Rydberg blockade on a 21-site patch of the kagome lattice, at detuning Δ = −1

21 atoms sit on a triangular grid of spacing 1 (dots are empty):
 .   .   .   .   .   1   .
   .   .   2   3   4   5   .
 6   .   7   .   8   .   9
  10  11  12  13  14  15  16
 .  17   .  18   .  19   .
   .   .   .   .  20  21   .
A radius of 1.3 blockades 31 pairs. No such pair may be doubly excited. In units of half the Rabi frequency, H = −Σ σˣᵢ − Δk on the allowed configurations, where k counts excited atoms and Δ = −1. Bound the lowest energy E₀.

Bounds, including those on Hψ/ψ, ⟨k⟩ and the cliques' levels, are rounded outwards (lower ones down, upper ones up). Widths come from the printed bounds.

Keeping the blockade only inside the cliques {1,5}, {2,7}, {3,4,8}, {6}, {9,15,16}, {10,11,17}, {12,13,18}, {14}, {19,20,21} enlarges the space, which can only lower the energy. Each clique is then a superatom whose drive grows as √size, with lowest level −(−1 + √(1 + 4×3))/2 > −1.303, −(−1 + √(1 + 4×2))/2 = −1 and −(−1 + √(1 + 4×1))/2 > −0.619, so E₀ ≥ −5×1.303 − 2×1 − 2×0.619 = −9.753.

Off-diagonal elements are ≤ 0, so E₀ ≥ min Hψ/ψ for any ψ > 0 (Barta). The N(k) configurations with k excitations leave at most F(k) atoms free to be excited. Take ψ = 0.47ᵏ. Then Hψ/ψ (last column) is lowest for an excited set that leaves the most free:
k | N | such a set | its free atoms | F | −k/0.47 + k − 0.47F ≥
0 | 1 | {} | {1…21} | 21 | −9.87
1 | 21 | {6} | {1…5,7,8,9,11…21} | 19 | −10.06
2 | 179 | {6,17} | {1…5,7,8,9,12…16,18,19,20,21} | 17 | −10.25
3 | 802 | {1,6,17} | {2,3,7,8,9,12…16,18,19,20,21} | 14 | −9.97
4 | 2045 | {6,7,17,18} | {1,3,4,5,8,9,14,15,16,19,20,21} | 12 | −10.16
5 | 3003 | {1,3,6,7,17} | {9,13,14,15,16,18,19,20,21} | 9 | −9.87
6 | 2447 | {1,3,6,7,17,18} | {9,14,15,16,19,20,21} | 7 | −10.06
7 | 1006 | {1,3,6,7,9,17,18} | {14,19,20,21} | 4 | −9.78
8 | 171 | {1,3,6,7,9,14,17,18} | {20,21} | 2 | −9.97
9 | 6 | {1,3,6,7,9,14,17,18,20} | {} | 0 | −10.15
So this ψ gives E₀ ≥ −10.25. From above, ψ = 0.4ᵏ weights the rows by N×0.16ᵏ, mostly k = 0 (7.2%), k = 1 (24.1%), k = 2 (32.9%), k = 3 (23.6%), k = 4 (9.6%) and k = 5 (2.3%). The unrounded weights give ⟨k⟩ ≥ 2.124, so E₀ ≤ −(−1 + 2/0.4)⟨k⟩ ≤ −8.49.

Now let ψ be any function of k. Barta gives E₀ ≥ −10.07 if every ratio r(k) = ψ(k+1)/ψ(k) has F(k)r(k) ≤ 10.07 + k − k/r(k−1). Rounding each down:
  r(0) = 10.07/21 → 0.4795
  r(1) = (10.07 + 1 − 1/0.4795)/19 → 0.4728
  r(2) = (10.07 + 2 − 2/0.4728)/17 → 0.4611
  r(3) = (10.07 + 3 − 3/0.4611)/14 → 0.4688
  r(4) = (10.07 + 4 − 4/0.4688)/12 → 0.4614
  r(5) = (10.07 + 5 − 5/0.4614)/9 → 0.4703
  r(6) = (10.07 + 6 − 6/0.4703)/7 → 0.4731
  r(7) = (10.07 + 7 − 7/0.4731)/4 → 0.5684
  r(8) = (10.07 + 8 − 8/0.5684)/2 → 1.9977
and finally 10.07 + 9 − 9/1.9977 ≈ 15 ≥ 0. This is a tridiagonal eigenproblem with squared off-diagonals (k+1)F(k) = 21, 38, 51, 56, 60, 54, 49, 32, 18. Rayleigh's upper bound replaces F(k) by its mean (k+1)N(k+1)/N(k), giving 21, 2²×179/21 ≈ 34.1, 3²×802/179 ≈ 40.3, 4²×2045/802 ≈ 40.8, 5²×3003/2045 ≈ 36.7, 6²×2447/3003 ≈ 29.3, 7²×1006/2447 ≈ 20.1, 8²×171/1006 ≈ 10.9, 9²×6/171 ≈ 2.84.

Barta's and Rayleigh's bounds, each optimized separately, with parameters counted after symmetry and widths relative to the 8.6051 that driving provably gains:
  ψ(k), from the two tridiagonal eigenvalues (9 parameters): [−10.0660, −8.5129], 18%
  a factor per excited atom (20 parameters, 0.1 s): [−9.4078, −8.5970], 9.4%
  × a function of k (28 parameters, 0.5 s): [−9.0897, −8.5983], 5.7%
  × a factor per free atom (42 parameters, 3 s): [−8.6428, −8.6050], 0.44%
  × pair factors at distance 2 in the blockade graph (69 parameters, 8 s): [−8.6355, −8.6050], 0.35%
  eigenvector (all 9681 configurations): [−8.6052, −8.6051]

Eigenvectors also give E₀ ≥ −8.041 at Δ = −1.25 and −9.2305 at −0.75. By concavity in Δ, the ground state's ⟨k⟩ lies between 4(8.6051 − 8.041) = 2.2564 and 4(9.2305 − 8.6051) = 2.5016.